Temple and Schur bounds for Fe₄ as a cubane

All 4 sites are Fe³⁺ (s = 5/2). H = Σ J Sᵢ·Sⱼ over 6 bonds (model values, cm⁻¹):
J = 24 on 1–4
J = 20 on 1–3, 2–3, 2–4, 3–4
J = 15 on 1–2
Bound E(S), the lowest energy of total spin S, and find the ground state's spin.

Bounds are rounded outwards (lower ones down, upper ones up), and the squared elements w and the terms of Schur's sum are rounded up. Errors and differences come from the printed numbers.

With S(…) summing spins, H is H₀ = 15 S₁·S₂ + 20 S(1,2)·S₄ + 20 S(1,2,4)·S₃ plus V = 4 S₁·S₄. If S(1,2) and S(1,2,4) have spins a and b, H₀ has Kambe's levels ε = −2.5 a(a+1) + 10 S(S+1) − 306.25. Also 4 S₁·S₄ ≥ −4×(5/2)×(5/2 + 1) = −35.

By Weyl, a sector's nth level is at least its nth ε − 35; ρ is this bound for n = 2. Its first Kambe state has ⟨H⟩ = η ≥ E, where each bond of V adds J × projection factors × the dot product of the groups it joins. V's squared elements w to other states follow from 6j symbols, and only nonzero ones are listed. Temple gives E ≥ η − Σw/(ρ − η) if η < ρ. The Schur complement gives E ≥ L if L < ρ and Σ w/(ε − 35 − L) ≤ η − L.

S = 0, 6 multiplets: (a, b) = (5, 5/2) at ε = −381.25, (4, 5/2) at −356.25, (3, 5/2) at −336.25, (2, 5/2) at −321.25, …
  η = −381.25 + 4×(1/2)×(−15) = −411.25, and ρ = −391.25.
  To (4, 5/2) at −356.25: w = 4²×275/144 < 30.56
  Temple: E ≥ −411.25 − 30.56/20 ≥ −412.778.
  Schur: L = −412.677 works, as 30.56/21.427 ≤ 1.4263 ≤ 1.427.

S = 1, 15 multiplets: (a, b) = (5, 5/2) at ε = −361.25, (5, 7/2) at −361.25, (4, 3/2) at −336.25, (4, 5/2) at −336.25, …
  η = −361.25 + 4×(1/2)×(−15) = −391.25. The lowest ε is degenerate, so Weyl's E ≥ −396.25 stands.

Diagonalization certifies −412.14231 ≤ E(0) ≤ −412.14230. Errors from that upper end, relative to η − E ≈ −411.25 + 412.1423 = 0.8923, with Schur and Ritz keeping the lowest Kambe states exactly:
  Weyl: ≥ −416.25 (460%)
  Temple: ≥ −412.778 (71%)
  1 state: ≥ −412.677 (60%), ≤ −411.25 (100%)
  2 states: ≥ −412.164 (2.4%), ≤ −412.102 (4.5%)
  3 states: ≥ −412.14305 (0.084%), ≤ −412.1408 (0.17%)
  5 states: ≥ −412.14231 (<0.01%), ≤ −412.14230 (<0.01%)
Second-order perturbation theory, −411.25 − 30.56/25 ≈ −412.472, is too low by 37% of η − E.

For other spins Weyl gives E(2) ≥ −356.25 from (5, 5/2), E(3) ≥ −296.25 from (5, 5/2), E(4) ≥ −216.25 from (5, 5/2), and no less for the rest. So S = 0 is lowest, by between −396.25 + 412.1423 = 15.8923 and −391.25 + 412.14231 = 20.89231 cm⁻¹.